A Landau-level droplet of five spin-polarized fermions at L = 38 with Gaussian repulsion: bounds from smaller clusters

Five spin-polarized fermions in the plane are restricted to one Landau level, with orbitals of angular momentum 0, 1, 2, … and total angular momentum L = 38, which leaves 540 states. A pair of relative angular momentum m (odd) has the energy V_m = (1/2)^m, as for a Gaussian potential in the lowest level. Bound the least interaction energy E.

Bounds are rounded outwards (lower ones down, upper ones up), the certificate's constant down, and the first term of each S(x) up. Gaps come from the printed numbers.

The energy is Σ V_m n_m, where n_m ≥ 0 is the mean number of pairs with that m, so conditions on the n_m bound it from below. The m of the 10 pairs sum to 5/2 times the part of L that isn't in the centre of mass, so Σ m n_m ≤ 5·38/2 = 95, a mean m ≤ 19/2. The optimum, on the convex hull of V_m, is n₉ = 7.5 and n₁₁ = 2.5, with V₉ = 1/512 and V₁₁ = 1/2048, so E ≥ 7.5·(1/512) + 2.5·(1/2048) → 0.01.

The guiding-centre structure factor at wave number √x is a mean square. Averaged over directions, that says S(x) = 2.5 exp(x/2) + Σ n_m L_m(x) ≥ 0, with Laguerre's L_m. With the first term rounded up, that optimum has S(0.4) ≈ 3.06 + 7.5·(−0.492) + 2.5·(−0.445) ≈ −1.7. Imposing it at 19 points up to x = 5 gives 0.10, at n₅ ≈ 1.98, n₇ ≈ 5.85, n₁₉ ≈ 0.715 and n₂₁ ≈ 1.46 (rounded afterwards). The rounded certificate is V_m ≥ 0.0872 − 0.00494 m + 0.0788 L_m(0.4) + 0.017 L_m(0.5) for m = 1, 3, …, 37, so E ≥ 10·0.0872 − 0.00494·95 − 0.0788·3.06 − 0.017·3.22 ≥ 0.10.

Clusters give another bound. Let e_k(M) be the least energy of k particles with angular momentum M. Any k of the five have the same energy per pair as the whole, and a mean internal M ≤ 38(k − 1)/4, so the lower convex hull of e_k over all M ≤ 38 bounds that energy. Only M near the mean are listed, but the hull also takes in the others, bounded by diagonalization or by the hull for k − 1.
k = 3, mean M ≤ 19: for M = 14 to 24, e₃ ≥ 0.0885, 0.0354, 0.0354, 0.0354, 0.0145, 0.0145, 0.0145, 0.0058, 0.0058, 0.0058, 0.0023. The hull rests on M = 18 and 21, so E ≥ (10/3)·[(2/3)·0.0145 + (1/3)·0.0058] ≥ 0.03.
k = 4, mean M ≤ 57/2: for M = 24 to 33, e₄ ≥ 0.1768, 0.1768, 0.0975, 0.0975, 0.0971, 0.0971, 0.0526, 0.0526, 0.0519, 0.0519. The hull rests on M = 26 and 30, so E ≥ (10/6)·[(3/8)·0.0975 + (5/8)·0.0526] ≥ 0.11.

From above, the best single configuration, in the orbitals 0, 8, 9, 10, 11, has n₁, n₃, …, n₁₅ ≈ 0.46, 1.60, 2.37, 1.27, 0.59, 0.52, 0.53, 0.59 and, from all its unrounded n_m, E ≤ 0.52. Diagonalization gives 0.004, 1.40, 2.13, 1.71, 1.14, 0.74, 0.55, 0.54 and E ≤ 0.27.
bound | largest matrix | E ≥ | gap/0.27 | time
pairs | 1 | 0.01 | 96% | –
pairs and S(x) | 1 | 0.10 | 63% | 9 ms
k = 3 | 48 | 0.03 | 89% | 20 ms
k = 4 | 351 | 0.11 | 59% | 0.1 s

For L = 35 to 40, the best of these methods, rerun at each L, put E in [0.15, 0.31], [0.14, 0.31], [0.12, 0.29], [0.11, 0.27], [0.10, 0.27], [0.08, 0.20].